Random isotopes in a harmonic ABB chain: the zero-point energy

Atoms of mass 1 on the infinite ABB chain (the pattern A, B, B repeats) have one displacement x each. An A site (1/3 of all) has 2 AB bonds, and a B site has 1 AB bond and 1 BB bond. A bond costs ½K(x_i − x_j)², with K = 1 (AB) and 1 (BB), and each site has a tether x². Independently, with probability 1/3, each B atom has its mass multiplied by 1/4.
Bound the quantum ground-state energy per atom, e, with ħ = 1.

Bounds and ranges, including those in percent, are rounded outwards (lower ends down, upper ends up). Gaps and other percentages come from the printed bounds.

Let ξ = 1 or 4 be the factor on a B atom's inverse mass, so that ξ_k = ⟨ξᵏ⟩ = 2, 6, 22, 86. With D the force-constant matrix in mass-weighted coordinates, e = ½ tr √D per atom. This is 0.983342 to 0.983343 if every ξ = 1, and 1.640816 to 1.640817 if every ξ = 4. It is jointly concave in the ξ's and, as a trace norm, jointly convex in their square roots. By Jensen's inequality, the uniform crystal with ξ = 2 gives e ≤ 1.2553, and that with ξ = 16/9 = ⟨√ξ⟩² gives e ≥ 1.2021. With Φ the force constants, D has the spectrum of D′ = √Φ M⁻¹ √Φ, which is linear in the ξ's. Raising one ξ lowers D′^(−1/2), and with it the slope of e in any other, so e is also concave in the probability. Two pure domains thus give e ≥ 2/3 × 0.983342 + 1/3 × 1.640816 ≥ 1.2025.

At most μ₀ = 1 mode per atom can have ω > 0. The moments μ_k = tr Dᵏ per atom are sums over closed walks on the atoms. Staying has the weight 4/m on A and 4/m on B, and stepping along a bond −K/m. Using one B atom j times brings a factor ξ_j:
μ₁ = 4/3 + (8/3)ξ₁ = 20/3
μ₂ = 16/3 + (4/3)ξ₁ + (32/3)ξ₂ + (2/3)ξ₁² = 224/3
μ₃ = 64/3 + 8ξ₁ + 8ξ₂ + (128/3)ξ₃ + 8ξ₁ξ₂ = 1120
μ₄ = 256/3 + (128/3)ξ₁ + 44ξ₂ + (4/3)ξ₁² + (128/3)ξ₃ + (8/3)ξ₁ξ₂ + (512/3)ξ₄ + (128/3)ξ₁ξ₃ + 22ξ₂² = 56272/3

Now 2e sums ω over the modes, and μ_k sums ω²ᵏ. By Hölder's inequality, e ≤ ½√(μ₀μ₁) ≤ 1.2910 and e ≥ ½√(μ₁³/μ₂) ≥ 0.9960. Polynomials that are nonnegative for ω ≥ 0 and have no odd power beyond ω, summed over the modes, do better:
(ω − 2)²(ω − 4)²(ω² + 12ω + 44) = ω⁶ − 48ω⁴ + 1200ω² − 3456ω + 2816 ≥ 0, so 6912e ≤ 2816μ₀ + 1200μ₁ − 48μ₂ + μ₃, or e ≤ 1.2084.
ω(ω − 2)²(ω − 4)²(11ω³ + 132ω² + 556ω + 864) = 11ω⁸ − 456ω⁶ + 6576ω⁴ − 47360ω² + 55296ω ≥ 0, so 110592e ≥ 47360μ₁ − 6576μ₂ + 456μ₃ − 11μ₄, or e ≥ 1.1674.

Such polynomials with n double roots need the moments up to μ_2n, and the best roots are Gauss nodes. The moments are exact, from an expansion in the fluctuations of ξ with the listed number of terms.
n | μ_2n/μ_(2n−1) | terms | e ≥ | e ≤ | gap/upper bound | seconds from n − 1 to n
2 | 16.7 | 86 | 1.176 | 1.208 | 2.6% | 0.002
3 | 17.8 | 189 | 1.1941 | 1.2042 | 0.84% | 0.002
4 | 18.3 | 391 | 1.20108 | 1.20305 | 0.16% | 0.003
5 | 18.7 | 754 | 1.202658 | 1.202938 | 0.023% | 0.004
6 | 19.1 | 1370 | 1.202877 | 1.202916 | 0.0032% | 0.005
8 | 19.6 | 4164 | 1.202910 | 1.202914 | 0.00033% | 0.01
In all, 1.202910 ≤ e ≤ 1.202914.

The random mixture lies 0.034% to 0.035% above two pure domains, so zero-point motion strictly favours demixing. At other probabilities, with n = 15:
probability | μ₁ | μ₂ | e ≥ | e ≤ | excess over domains
0.1 | 4.8 | 34.86 | 1.049257 | 1.049258 | 0.015% to 0.017%
0.25 | 6 | 60.375 | 1.148059 | 1.148060 | 0.030% to 0.031%
0.5 | 8 | 103.5 | 1.312544 | 1.312545 | 0.035% to 0.036%
0.75 | 10 | 147.375 | 1.476796 | 1.476797 | 0.023% to 0.024%
0.9 | 11.2 | 174.06 | 1.575236 | 1.575237 | 0.010% to 0.011%